Weighted cluster bounds for the t–J–V model on the diamond chain at n = 5/6

Spin-½ electrons move on an infinite one-dimensional lattice with sites A, B and C in each cell, and the operators c are projected so that no site is doubly occupied. Each cell's bonds, with the far end's cell offset in brackets, are A–B, A–C, B–A(1), C–A(1). Coordination numbers are 4 for A, and 2 for B and C.

  H = Σ_bonds [−t T_ij + V n_i n_j + J(S_i·S_j − (1/4) n_i n_j)],

with T_ij = Σ_σ (c†_iσ c_jσ + h.c.), n_i = n_i↑ + n_i↓ and S_i the spin at i. Here t = 1, V = 2 and J = 0.4. There are n = 5/6 electrons per site, or 5/2 per cell, and e is the ground-state energy per site. How well do clusters of 2 to 10 sites bound e from below?

Bounds are rounded outwards (lower ones down, upper ones up), and levels are rounded down unless marked “about”. Unless stated otherwise, gaps and percentages come from the printed numbers.

Single bonds. Sharing each site's terms equally among its bonds writes H − μ Σ n_i, with μ = 8, as a sum of two-site operators h.
  4 per cell (1 = A, 2 = B): h = −T_12 + 0.4 S_1·S_2 + 1.9 n_1 n_2 − 2 n_1 − 4 n_2. With N = 0 to 2 electrons the lowest levels are 0, −3 − √2 ≥ −4.4143 and −4.4.
A cell has ⟨Σ n_i⟩ = 2.5, so e ≥ [4 × (−4.4143) + 8 × 2.5]/3 ≥ 0.7809.

Upper bounds come from trial states. Uncorrelated sites, filled at random, have energy 95/54. A Fermi sea with one fixed spin direction on each site in a doubled cell (a net spin of 0.25 per site, densities that differ by up to 0.86 on equivalent sites) gives e ≤ 1.06667. Matrix-product states of bond dimension 16, 40 and 100 give e ≤ 0.99905, 0.99829 and 0.99807. A gap is the distance from a lower bound to 0.99807, relative to the energy 95/54 − 0.99807 ≈ 0.76119 gained over the uncorrelated sites.

Anderson's clusters. Averaging a ground state over the lattice's symmetries keeps its energy and gives equivalent terms equal means. The equivalent sites are B ~ C. So if a cluster operator h has the same total coefficient, for each type of term, as one cell of H − μ Σ n_i, then 3e − 2.5μ = ⟨h⟩, which is at least the lowest level λ of h over all sectors of particle number and Sᶻ. Each bound has its own best μ, and a cluster's means refer to a mixture of the lowest states of h with the right density. The table gives the lower bound on e when each total is shared equally, and when the shares are optimized. Sites are named by position, so B1 is site B of cell 1.
row | sites | shape | bonds | largest sector | equal weights | optimized | gap | seconds
(a) | A0 B0 C0 | path | 2 | 6 | 0.85839 | 0.85839 | 18% | <0.1
(b) | A0 B0 A1 | path | 2 | 6 | 0.81544 | 0.81544 | 24% | <0.1
(c) | A0 B0 C0 A1 | 4-ring | 4 | 12 | 0.93333 | 0.93333 | 8.5% | <0.1
(d) | A0 B0 C0 A1 B1 | 4-ring, one dangling site | 5 | 30 | 0.74027 | 0.95058 | 6.2% | 0.2
(e) | A0 B0 C0 A1 B1 C1 | 4-ring, two dangling sites | 6 | 90 | 0.58557 | 0.96302 | 4.6% | 0.2
(f) | A0 B0 C0 A1 B1 C1 A2 | two 4-rings | 8 | 210 | 0.70570 | 0.98362 | 1.9% | 0.3
(g) | A0 B0 C0 A1 B1 C1 A2 B2 | two 4-rings, one dangling site | 9 | 560 | 0.74500 | 0.98474 | 1.8% | 1
(h) | A0 B0 C0 A1 B1 C1 A2 B2 C2 | two 4-rings, two dangling sites | 10 | 1680 | 0.75861 | 0.98666 | 1.5% | 3
(i) | A0 B0 C0 A1 B1 C1 A2 B2 C2 A3 | three 4-rings | 12 | 4200 | 0.63777 | 0.98972 | 1.1% | 4
With equal weights (d), (e), (f), (g), (h) and (i) each lose to some smaller cluster. Optimized, (d) with 5 sites beats every equal-weight row.

Number the sites as listed, from 1. Row (d) has bonds 12 13 24 34 45. Its optimized weights, at μ = 8.12, round to
  h = −1.81(T_12 + T_13)/2 − 2.05(T_24 + T_34)/2 − 0.14 T_45 + 0.38(S_1·S_2 + S_1·S_3)/2 + 0.91(S_2·S_4 + S_3·S_4)/2 + 0.31 S_4·S_5 + 2.68(n_1 n_2 + n_1 n_3)/2 + 2.03(n_2 n_4 + n_3 n_4)/2 + 2.89 n_4 n_5 − 3.05 n_1 − 5.07 n_4 − 13.21(n_2 + n_3)/2 − 3.03 n_5.
With 0, 1, 2, … electrons the lowest levels are about 0.00, −7.74, −14.28, −17.15, −17.449, −17.450. The proved minimum gives e ≥ [−17.44990 + 8.12 × 2.5]/3 ≥ 0.95003. A separate certificate, not shown, has less rounded coefficients, and its own minimum over all particle numbers gives 0.95058.

Row (e) has bonds 12 13 24 34 45 46. Its optimized weights, at μ = 7.95, round to
  h = −1.68(T_12 + T_13)/2 − 1.97(T_24 + T_34)/2 − 0.35(T_45 + T_46)/2 + 0.32(S_1·S_2 + S_1·S_3)/2 + 0.77(S_2·S_4 + S_3·S_4)/2 + 0.51(S_4·S_5 + S_4·S_6)/2 + 1.9(n_1 n_2 + n_1 n_3)/2 + 1.62(n_2 n_4 + n_3 n_4)/2 + 4.08(n_4 n_5 + n_4 n_6)/2 − 2.15 n_1 − 5.8 n_4 − 11.65(n_2 + n_3)/2 − 4.25(n_5 + n_6)/2.
The levels are about 0.00, −7.35, −13.14, −16.57, −16.82, −16.986, −16.88. The proved minimum gives e ≥ [−16.98600 + 7.95 × 2.5]/3 = 0.96300. A separate certificate with less rounded coefficients gives 0.96302.

Row (h) has bonds 12 13 24 34 45 46 57 67 78 79. In its certificate, at μ = 7.771, h is the sum over rows of the coefficient times the average of the operators.
operators | equal share | mean at equal shares (uncertified) | optimized coefficient, rounded
T_ij, total −4:
  T_12, T_13 | 1/5 | 0.01 | −0.812
  T_24, T_34 | 1/5 | 0.31 | −0.975
  T_45, T_46 | 1/5 | 0.32 | −1.123
  T_57, T_67 | 1/5 | 0.26 | −1.007
  T_78, T_79 | 1/5 | 0.19 | −0.083
S_i·S_j, total 1.6:
  S_1·S_2, S_1·S_3 | 1/5 | −0.48 | 0.098
  S_2·S_4, S_3·S_4 | 1/5 | −0.07 | 0.504
  S_4·S_5, S_4·S_6 | 1/5 | −0.04 | 0.53
  S_5·S_7, S_6·S_7 | 1/5 | −0.11 | 0.286
  S_7·S_8, S_7·S_9 | 1/5 | −0.17 | 0.182
n_i n_j, total 7.6:
  n_1 n_2, n_1 n_3 | 1/5 | 0.97 | 1.484
  n_2 n_4, n_3 n_4 | 1/5 | 0.25 | 1.879
  n_4 n_5, n_4 n_6 | 1/5 | 0.24 | 2.226
  n_5 n_7, n_6 n_7 | 1/5 | 0.38 | 1.84
  n_7 n_8, n_7 n_9 | 1/5 | 0.41 | 0.171
n_i on A, total −7.771:
  n_1 | 1/3 | 1.00 | −1.593
  n_4 | 1/3 | 0.28 | −4.128
  n_7 | 1/3 | 0.43 | −2.05
n_i on B and C, total −15.542:
  n_2, n_3 | 1/3 | 0.97 | −6.973
  n_5, n_6 | 1/3 | 0.95 | −8.332
  n_8, n_9 | 1/3 | 0.98 | −0.237
The levels are about 0.00, −5.17, −9.17, −12.66, −15.98, −16.27, −16.39, −16.467, −16.468, −16.31. The proved minimum gives e ≥ [−16.46764 + 7.771 × 2.5]/3 = 0.98662. A separate certificate with less rounded coefficients gives 0.98666. Equal weights let ⟨n_1 n_2⟩ exceed ⟨n_4 n_5⟩ by 0.73, and the optimum brings both to about 0.55.

Reweighting (h) gains 0.22805, or 95% of its gap at equal weights. By the unrounded bounds of separate runs, reweighting only n_i gives 94% of that gain, only n_i n_j gives 93%, only T_ij gives 42% and only S_i·S_j gives 17%. Reweighting all but n_i gives 98%, all but n_i n_j gives over 99%, all but T_ij gives 96% and all but S_i·S_j gives 98%.

The gap 0.01141 of (h) splits among the terms of H by the difference of their uncertified means:
term | coefficient per site | mean in the bound | in the best trial state | part of the gap
T_ij | −4/3 | 0.22864 | 0.21656 | 0.0161
S_i·S_j | 8/15 | −0.17916 | −0.17629 | 0.0015
n_i n_j | 38/15 | 0.54753 | 0.54507 | −0.0062

Result: 0.98972 ≤ e ≤ 0.99807, a gap of 1.1%. The lower bound comes from row (i), by a separate certificate that is not shown. The best mean-field energy found, 1.06667, is too high by 0.06860 to 0.07695.